Stability against breakup of d d d̄ p̄

Four point charges move in continuous three-dimensional space, with H = Σ pᵢ²/2mᵢ + Σᵢ<ⱼ qᵢqⱼ/rᵢⱼ and ħ = 1. Particles 1 to 4 are d, d, d̄, p̄, with charges +1, +1, −1, −1 and masses 17.75, 17.75, 17.75, 8.88 in muon masses, so that energies are in muonic hartree. Only Coulomb forces act, and nothing decays. E is the bottom of the spectrum, at zero total momentum, with identical particles symmetric in space. Labels such as 13 name groups of particles. Is there a bound state, and by how much?

All bounds are rounded outwards (lower ones down, upper ones up), with T and the required −V rounded up. Percentages come from the printed numbers and, except the first trial function's, are rounded down.

By the HVZ theorem the continuum starts at the lowest breakup into two fragments. A trial energy proves binding only against lower bounds on those. A fragment with no attraction counts as 0, and a pair with attraction −g/r and ν = 1/mᵢ + 1/mⱼ has −g²/(2ν). Triples are bounded below by a verified local energy (Barta) or by their pairs. Upper bounds come from Gaussians or from their own breakups. Rounded outwards:
13 (d d̄), 23: g = 1, ν = 1/17.75 + 1/17.75, energy −4.4375
14 (d p̄), 24: g = 1, ν = 1/17.75 + 1/8.88, energy [−2.9595, −2.9594]
123 (d d d̄): [−4.6810, −4.6505], at least 4.8% below its pair 13
124 (d d p̄): [−3.1468, −3.1312], at least 5.8% below its pair 14
134 (d d̄ p̄), 234: [−4.4444, −4.4375], not shown to be below its pair 13

The breakups, up to symmetry, are:
fragments | their charges | energy
13 + 24 | 0, 0 | [−7.3970, −7.3969]
123 + 4 | +1, −1 | [−4.6810, −4.6505]
134 + 2 | −1, +1 | [−4.4444, −4.4375]
124 + 3 | +1, −1 | [−3.1468, −3.1312]
12 + 34 | +2, −2 | 0
The lowest is 13 + 24.

A first trial function is exp(−Σ aᵢⱼrᵢⱼ²), with a₁₃ = a₂₃ = 10, a₁₄ = a₂₄ = 4.0 and the rest zero. Its kinetic energy is (3/2)Σaν ≈ (3/2)(2 × 10 × 0.1127 + 2 × 4.0 × 0.1690) ≈ 5.41. Each ⟨1/r⟩ is √(8/(πΩ)), where Ω is the pair's resistance in a network of conductances aᵢⱼ: Ω₁₂ = 0.1429, Ω₁₃ = Ω₂₃ = 0.08571, Ω₁₄ = Ω₂₄ = 0.1607, Ω₃₄ = 0.1750. The potential energy is 4.221 − 2 × 5.451 − 2 × 3.981 + 3.815 ≈ −10.83. The total, about −5.42, is 27% short of −7.3970.

Sums of such Gaussians, symmetrized and with every aᵢⱼ locally optimized as a random search adds terms, under a growing cap on their widths, give in ball arithmetic the upper bounds U. Margins are relative, and rounded down.
Gaussians | U | margin below −7.3970 | seconds
1 | −6.28 | −15.2% | 0.07
3 | −7.19 | −2.80% | 0.2
8 | −7.50 | 1.39% | 0.6
20 | −7.6199 | 3.01% | 2.1
60 | −7.6444 | 3.34% | 5.7
200 | −7.6464 | 3.37% | 20

U first passes −7.3970 with eight Gaussians. The system is bound, by at least 0.249. A separate splitting of H into triples gives E ≥ −8.574, so the binding energy is at most 1.18.

In the last trial state (⟨1/r⟩ is rounded so as to raise the energy, and ⟨r⟩ is uncertified):
pairs | qᵢqⱼ | ⟨1/r⟩ | ⟨r⟩ | ⟨r⟩ of the pair alone
12 | +1 | 3.3685 | 0.393 | –
13, 23 | −1 | 6.3211 | 0.274 | 0.169
14, 24 | −1 | 4.6016 | 0.338 | 0.253
34 | +1 | 3.1844 | 0.418 | –
Its potential energy is thus V ≤ −15.292, and its kinetic energy is found to be T ≤ 29.845/m₁ + 29.845/m₂ + 40.447/m₃ + 17.806/m₄. For other masses the same state, best dilated, gives E ≤ −V²/(4T). That proves binding if it's below each breakup whose fragments don't have opposite charges, since a 1/r tail binds any that do. For example:
change | T | E ≤ | those breakups ≥ | verdict
m₁ × 0.8 | 8.0671 | −7.246 | −7.170 (14 + 23) | bound
m₁ × 1.25 | 7.3105 | −7.996 | −7.890 (13 + 24) | bound
m₃ × 0.8 | 8.2164 | −7.115 | −6.904 (13 + 24) | bound
m₃ × 1.25 | 7.1910 | −8.129 | −7.890 (13 + 24) | bound
m₄ × 0.8 | 8.1480 | −7.174 | −6.975 (13 + 24) | bound
m₄ × 1.25 | 7.2457 | −8.068 | −7.853 (13 + 24) | bound
m₁ and m₂ × 0.8 | 8.4875 | −6.887 | −6.677 (13 + 24) | bound
m₁ and m₂ × 1.25 | 6.9742 | −8.382 | −8.102 (13 + 24) | bound
At the original masses it's enough that −V ≥ 15.042 > √(4 × 7.6468 × 7.3970). The repulsions add up to at most 6.553 and can only raise thresholds, so they could all be 3.8% stronger.

Suppose that only one level of the trial state's symmetry lay below ρ = −7.3970, which isn't proved. With the state's variance of 1.21 and ρ − U ≥ 0.249, Temple's inequality would give E ≥ −7.646494 − 1.21/0.249 ≥ −12.51, no better than −8.574. A further calculation, which weights the residual by the inverse kinetic energy (Lehmann and Goerisch), would give −7.65194. Without the hypothesis, this shows only that some level lies between that value and ρ.